Sobolev-type inequalities for a quadratic-plus-quartic potential in three dimensions

(a) A particle in three dimensions has H = −∇² + V with V = r⁴ + r²/4 (ħ²/2m = 1). E₀ is its lowest energy with angular momentum ℓ = 1. Bound E₀ from below by integrals over the classically allowed region.
(b) As in (a), with V = 4r⁴ + r²/4.

Bounds are rounded outwards (lower ones down, upper ones up), and integrals are rounded up. Gaps and percentages come from the rounded numbers as printed.

(a) Writing ψ = rYf(r), with Y a spherical harmonic, makes f a radial function in 5 dimensions, with ∇²f = f″ + 4f′/r and weight r⁴.

On the line, a well −v binds with energy at most κ², where κ^(2p − 1) = Cₚ∫vᵖ, C₁ = 1/2, C₂ = 3/16 and C₃ = 5/36 (Keller's sharp form of Sobolev's inequality). In the variable ln r, H ≥ μ says that the well r²(μ − V) binds with κ ≤ 3/2. V increases, so for μ = V(R) it is enough that Cₚ∫r^(2p − 1)(μ − V)ᵖ dr over (0, R) is at most (3/2)^(2p − 1).

With r = Rs, μ − V = a(1 − s⁴) + b(1 − s²), where a = R⁴ and b = R²/4. Let Iₚ = ∫r^(2p − 1)(μ − V)ᵖ over (0, R).

I₁ = R²(a/3 + b/4) = R⁶/3 + R⁴/16. At R = 1.4, with each term rounded up, that is at most 2.51 + 0.241 = 2.751, within the allowed 3, so E₀ ≥ 1.4⁴ + (1/4)·1.4² = 10829/2500 > 4.331.

I₂ = R⁴(a²/12 + 7ab/60 + b²/24) = R¹²/12 + 7R¹⁰/240 + R⁸/384. At R = 1.54, with each term rounded up, that is at most 14.83 + 2.19 + 0.09 = 17.11, within the allowed 18, so E₀ ≥ 1.54⁴ + (1/4)·1.54² > 6.217.

I₃ = R⁶(8a³/315 + 29a²b/560 + ab²/28 + b³/120) = 8R¹⁸/315 + 29R¹⁶/2240 + R¹⁴/448 + R¹²/7680. At R = 1.5, with each term rounded up, that is at most 37.54 + 8.51 + 0.66 + 0.02 = 46.73, within the allowed 2187/40, so E₀ ≥ 1.5⁴ + (1/4)·1.5² = 45/8 = 5.625.

Upper bound. The mean energy of any trial state is at least E₀. The state f = e^(−ar²/2) has ⟨rⁿ⁺²⟩/⟨rⁿ⟩ = (n + 5)/(2a), and kinetic energy 5a/2. So ⟨H⟩ = 5a/2 + 35/(4a²) + 5/(8a), which has a minimum near a = 1.96, and a = 2 gives E₀ ≤ 5 + 35/16 + 5/16 = 15/2 = 7.5.

A more flexible state does better. Take f = (1 + r²/2)φ with φ = e^(−5r²/4), so that f′/φ = −5r³/4 − 3r/2. Averaging over the normalized φ², ⟨rⁿ⁺²⟩/⟨rⁿ⟩ = (n + 5)/5, so ⟨r²⟩ = 1, ⟨r⁴⟩ = 7/5, ⟨r⁶⟩ = 63/25 and ⟨r⁸⟩ = 693/125. Then
  norm = ⟨r⁴/4 + r² + 1⟩ = 7/20 + 1 + 1 = 47/20
  kinetic = ⟨25r⁶/16 + 15r⁴/4 + 9r²/4⟩ = 63/16 + 21/4 + 9/4 = 183/16
  potential = ⟨r⁸/4 + 17r⁶/16 + 5r⁴/4 + r²/4⟩ = 693/500 + 1071/400 + 7/4 + 1/4 = 12127/2000
and E₀ ≤ (183/16 + 12127/2000)/(47/20) = 17501/2350 < 7.448.

So 6.217 ≤ E₀ ≤ 7.448, a gap of 17% of the height above the bottom of the well. Numerically (uncertified) E₀ ≈ 7.4377. On the same scale the lower bounds 4.331, 6.217 and 5.625 miss it by 42%, 16% and 24%, and the upper bounds 7.500 and 7.448 by 0.84% and 0.14%.

(b) With r = Rs, μ − V = a(1 − s⁴) + b(1 − s²), where a = 4R⁴ and b = R²/4.

I₁ = R²(a/3 + b/4) = 4R⁶/3 + R⁴/16. At R = 1.13, with each term rounded up, that is at most 2.776 + 0.102 = 2.878, within the allowed 3, so E₀ ≥ 4·1.13⁴ + (1/4)·1.13² > 6.841.

I₂ = R⁴(a²/12 + 7ab/60 + b²/24) = 4R¹²/3 + 7R¹⁰/60 + R⁸/384. At R = 1.23, with each term rounded up, that is at most 15.99 + 0.93 + 0.02 = 16.94, within the allowed 18, so E₀ ≥ 4·1.23⁴ + (1/4)·1.23² > 9.533.

I₃ = R⁶(8a³/315 + 29a²b/560 + ab²/28 + b³/120) = 512R¹⁸/315 + 29R¹⁶/140 + R¹⁴/112 + R¹²/7680. At R = 1.2, with each term rounded up, that is at most 43.28 + 3.83 + 0.12 + 0.01 = 47.24, within the allowed 2187/40, so E₀ ≥ 4·1.2⁴ + (1/4)·1.2² = 5409/625 > 8.654.

Upper bound. The state f = e^(−ar²/2) has ⟨rⁿ⁺²⟩/⟨rⁿ⟩ = (n + 5)/(2a), and kinetic energy 5a/2. So ⟨H⟩ = 5a/2 + 35/a² + 5/(8a), which has a minimum near a = 3.06, and a = 3 gives E₀ ≤ 15/2 + 35/9 + 5/24 = 835/72 < 11.598.

A more flexible state does better. Take f = (1 + 4r²/5)φ with φ = e^(−2r²), so that f′/φ = −16r³/5 − 12r/5. Averaging over the normalized φ², ⟨rⁿ⁺²⟩/⟨rⁿ⟩ = (n + 5)/8, so ⟨r²⟩ = 5/8, ⟨r⁴⟩ = 35/64, ⟨r⁶⟩ = 315/512 and ⟨r⁸⟩ = 3465/4096. Then
  norm = ⟨16r⁴/25 + 8r²/5 + 1⟩ = 7/20 + 1 + 1 = 47/20
  kinetic = ⟨256r⁶/25 + 384r⁴/25 + 144r²/25⟩ = 63/10 + 42/5 + 18/5 = 183/10
  potential = ⟨64r⁸/25 + 164r⁶/25 + 22r⁴/5 + r²/4⟩ = 693/320 + 2583/640 + 77/32 + 5/32 = 5609/640
and E₀ ≤ (183/10 + 5609/640)/(47/20) = 17321/1504 < 11.517.

So 9.533 ≤ E₀ ≤ 11.517, a gap of 17% of the height above the bottom of the well. Numerically (uncertified) E₀ ≈ 11.4929. On the same scale the lower bounds 6.841, 9.533 and 8.654 miss it by 40%, 17% and 25%, and the upper bounds 11.598 and 11.517 by 0.91% and 0.21%.